Casimir bounds for a Heisenberg magnet on a graph of six sites and nine bonds

Site i has spin sᵢ and spin vector Sᵢ (ħ = 1). Enclose the lowest eigenvalue E₀ of
  (a) H = −S₁·S₂ − S₁·S₃ − S₂·S₄ + 2S₂·S₅ − S₂·S₆ − S₃·S₄ + 2S₃·S₅ − S₃·S₆ + 2S₅·S₆, with spin 5/2 on sites 1, 4, 5 and 6; 1/2 on sites 2 and 3
  (b) H = S₁·S₂ + S₁·S₃ + S₂·S₄ + S₂·S₅ + S₂·S₆ + S₃·S₄ + S₃·S₅ + S₃·S₆ + S₅·S₆, with spin 1/2 on sites 1 and 4; 3/2 on sites 2, 3, 5 and 6
  (c) H = S₁·S₂ + S₁·S₃ + S₂·S₄ + S₂·S₅ + S₂·S₆ + S₃·S₄ + S₃·S₅ + S₃·S₆ + S₅·S₆, with all spins 1

Bounds are rounded outwards (lower ones down, upper ones up). Percentages come from the rounded numbers as printed.

(a) Giving each term its own lowest eigenvalue, E₀ ≥ −32. Larger blocks can do better, and the addition of angular momenta solves some of them.

If the spins of two groups of sites add up to p ≥ q, the scalar product of their spin vectors is at least −q(p + 1). Allowing stars (a site with some of its neighbours), write H as the sum of the left sides in
  −S₁·S₂ ≥ −5/4
  −S₁·S₃ ≥ −5/4
  −S₂·S₄ ≥ −5/4
  −S₂·S₆ ≥ −5/4
  −S₃·S₄ ≥ −5/4
  −S₃·S₆ ≥ −5/4
  2S₅·(S₂ + S₃ + S₆) ≥ −2·(5/2)·(9/2) = −45/2
So E₀ ≥ −30. Allowing fully connected groups gains nothing. Allowing bipartite blocks (two groups with every bond between them) gains nothing.

For an upper bound, take the state with
  S₅ and S₂ + S₃ + S₆ (spin 7/2) coupled to spin 1 up, with scalar product −45/4 and ⟨S₂ᶻ⟩ = ⟨S₃ᶻ⟩ = 9/28, ⟨S₅ᶻ⟩ = −5/4, ⟨S₆ᶻ⟩ = 45/28
  S₁ᶻ = S₄ᶻ = 5/2
In a group of sites at its largest spin p, Sᵢ acts as sᵢ/p times the group's spin, and an inner bond gives sᵢsⱼ. The moments follow from a rule: if spins p and q are coupled to total spin S with Sᶻ = S, the first has the mean z component [S(S+1) + p(p+1) − q(q+1)]/(2S + 2). A bond between separate factors of the state gives ⟨Sᵢᶻ⟩⟨Sⱼᶻ⟩. This gives ⟨H⟩ = −(5/2)·(9/28) − (5/2)·(9/28) − (9/28)·(5/2) + 2·(−45/28) − 5/4 − (9/28)·(5/2) + 2·(−45/28) − 5/4 + 2·(−225/28) = −395/14 ≤ −28.2142.

Hence −30 ≤ E₀ ≤ −28.2142, a gap of 6.3% of the trial energy's depth below the spectrum's mean (at 0). Numerically (uncertified) E₀ ≈ −29.0935, so the lower bound has 51% of the slack.

(b) Term by term, E₀ ≥ −95/4.

Allowing stars, write H as the sum of the left sides in
  (1/2)S₁·(S₂ + S₃) ≥ −(1/2)·(1/2)·4 = −1
  (1/2)S₂·(S₁ + S₄ + S₅ + S₆) ≥ −(1/2)·(3/2)·5 = −15/4
  (1/2)S₃·(S₁ + S₄ + S₅ + S₆) ≥ −15/4
  (1/2)S₄·(S₂ + S₃) ≥ −1
  (1/2)S₅·(S₂ + S₃ + S₆) ≥ −(1/2)·(3/2)·(11/2) = −33/8
  (1/2)S₆·(S₂ + S₃ + S₅) ≥ −33/8
The shared terms add up: 1/2 + 1/2 = 1 for S₁·S₂, S₁·S₃, S₂·S₄, S₂·S₅, S₂·S₆, S₃·S₄, S₃·S₅, S₃·S₆, S₅·S₆. So E₀ ≥ −71/4 = −17.75.

Over all pairs of a group with total spin S, Σ Sᵢ·Sⱼ = [S(S+1) − Σ sᵢ(sᵢ+1)]/2. Allowing fully connected groups, write H as the sum of the left sides in
  (1/2)S₁·(S₂ + S₃) ≥ −1
  (1/2)S₂·(S₁ + S₄ + S₅ + S₆) ≥ −15/4
  (1/2)S₃·(S₁ + S₄ + S₅ + S₆) ≥ −15/4
  (1/2)S₄·(S₂ + S₃) ≥ −1
  (1/2)[S₂·S₅ + S₂·S₆ + S₅·S₆] ≥ (1/2)(3/4 − 3·(15/4))/2 = −21/8
  (1/2)[S₃·S₅ + S₃·S₆ + S₅·S₆] ≥ −21/8
Here 1/2 + 1/2 = 1 for S₁·S₂, S₁·S₃, S₂·S₄, S₂·S₅, S₂·S₆, S₃·S₄, S₃·S₅, S₃·S₆, S₅·S₆. So E₀ ≥ −59/4 = −14.75. Allowing bipartite blocks gains nothing.

For an upper bound, take the state with
  S₂ + S₃ (spin 3) and S₁ + S₄ + S₅ + S₆ (spin 4) coupled to spin 1 up, with scalar product −15 and ⟨S₁ᶻ⟩ = ⟨S₄ᶻ⟩ = 5/16, ⟨S₂ᶻ⟩ = ⟨S₃ᶻ⟩ = −3/4, ⟨S₅ᶻ⟩ = ⟨S₆ᶻ⟩ = 15/16
This gives ⟨H⟩ = −15/16 − 15/16 − 15/16 − 45/16 − 45/16 − 15/16 − 45/16 − 45/16 + 9/4 = −51/4 = −12.75.

Hence −14.75 ≤ E₀ ≤ −12.75, a gap of 16% of the trial energy's depth below the spectrum's mean (at 0). Numerically E₀ ≈ −12.7500, so the lower bound has all of the slack.

(c) Term by term, E₀ ≥ −18.

Allowing stars, write H as the sum of the left sides in
  S₅·S₆ ≥ −1·2 = −2
  S₂·(S₁ + S₄ + S₅ + S₆) ≥ −1·5 = −5
  S₃·(S₁ + S₄ + S₅ + S₆) ≥ −5
So E₀ ≥ −12.

Allowing fully connected groups, write H as the sum of the left sides in
  S₂·(S₁ + S₄ + S₅ + S₆) ≥ −5
  S₃·(S₁ + S₄) ≥ −1·3 = −3
  S₃·S₅ + S₃·S₆ + S₅·S₆ ≥ (0 − 3·2)/2 = −3
So E₀ ≥ −11. Allowing bipartite blocks gains nothing.

For an upper bound, take the state with
  S₁ + S₄ + S₅ + S₆ (spin 4) and S₂ + S₃ (spin 2) coupled to spin 2 up, with scalar product −10 and ⟨S₁ᶻ⟩ = ⟨S₄ᶻ⟩ = ⟨S₅ᶻ⟩ = ⟨S₆ᶻ⟩ = 5/6, ⟨S₂ᶻ⟩ = ⟨S₃ᶻ⟩ = −2/3
This gives ⟨H⟩ = −5/4 − 5/4 − 5/4 − 5/4 − 5/4 − 5/4 − 5/4 − 5/4 + 1 = −9.

Hence −11 ≤ E₀ ≤ −9, a gap of 22% of the trial energy's depth below the spectrum's mean (at 0). Numerically E₀ ≈ −9.0000, so the lower bound has all of the slack.